Lower bounds from smaller clusters, for charges (+2, −1, −1, +1) of masses (∞, 10, 10, 1)

Four point charges move in continuous three-dimensional space, with H = Σ pᵢ²/2mᵢ + Σᵢ<ⱼ qᵢqⱼ/rᵢⱼ and ħ = 1. Particles 1 to 4 have charges +2, −1, −1, +1 and masses ∞, 10, 10, 1. E is the bottom of the spectrum, with identical particles symmetric in space. Labels such as 12 name groups of particles. Bound E by splitting H.

Bounds are rounded outwards (lower ones down, upper ones up). Gaps, and percentages of them, come from the printed numbers.

If H is split into pieces, E is at least the sum of their ground energies. An attraction −g/r with kinetic energy νk²/2, where the momentum k is conjugate to the separation, has the ground energy −g²/(2ν). An isolated pair has ν = 1/mᵢ + 1/mⱼ:
attracting pairs | g | ν | energy alone
12, 13 | 2 | 0.1 | −20
24, 34 | 1 | 1.1 | −5/11

Drop the repulsions (14, 23) and divide each particle's kinetic energy equally among its attractions. Rounded down, the pairs get ν₁₂ = ν₁₃ = 0.05; ν₂₄ = ν₃₄ = 0.55, so E ≥ −½[2 × 4/0.05 + 2 × 1/0.55] ≥ −81.819. Better, particle 2 gives all to 12; 3 gives all to 13; 4 gives 0.5 to 24 and 0.5 to 34. Then ν₁₂ = ν₁₃ = 0.1; ν₂₄ = ν₃₄ = 0.5, and E ≥ −½[2 × 4/0.1 + 2 × 1/0.5] = −42.000. Letting each k mix in the other particles' momenta was found to gain under 2%.

A triple can also keep part of a repulsion. Each takes a positive part of the kinetic form, which fixes its three ν (rounded here, with their shares of the isolated values; the rest of each is spent in triples that lack that pair). Its energy is at least inf (hφ)/φ for its Hamiltonian h and any φ > 0 (Barta). Here log φ is a polynomial of 255 terms in compactified distances, and Bernstein expansions verify the infimum. With optimized shares:
123: potential −1.9/r₁₂ − 1.9/r₁₃ + 1/r₂₃, with ν₁₂ = 0.09413 (94%), ν₁₃ = 0.09413 (94%), ν₂₃ = 0.18696 (93%). Its pair 12 alone would have −19.18, and the triple is above −27.4191.
124 (and likewise 134): potential −0.1/r₁₂ − 1/r₂₄ + 1/r₁₄, with ν₁₂ = 0.005851 (5.9%), ν₂₄ = 0.585072 (53%), ν₁₄ = 0.473920 (47%). Its pair 12 alone would have −0.8546, and the triple is above −1.1100, by a smaller φ of 107 terms.
No attraction goes to 234. So E ≥ −27.4191 − 2 × 1.1100 ≥ −29.640.

From above, the separately calculated fragments 123 + 4 give E ≤ −29.037, which 200 correlated Gaussians don't improve. Relative to that energy:
pieces | E ≥ | gap | seconds
pairs, equal shares | −81.819 | 182% | –
pairs, tuned shares | −42.000 | 45% | –
triples | −29.640 | 2.1% | 100
Thus −29.640 ≤ E ≤ −29.037, from the row for triples. Triples close 95% of the gap that pairs leave.

The rest is uncertified. The triples' own trial energies add up to −29.056, so up to about 97% of their gap comes from bounding them, and the rest from the splitting. With the repulsions dropped, the best triples would give about −41.8. The last column is the loss, relative to |E|, of the best splitting without that triple and its copies.
triple | loss without it
123 | 38%
124 (×2) | 6.2%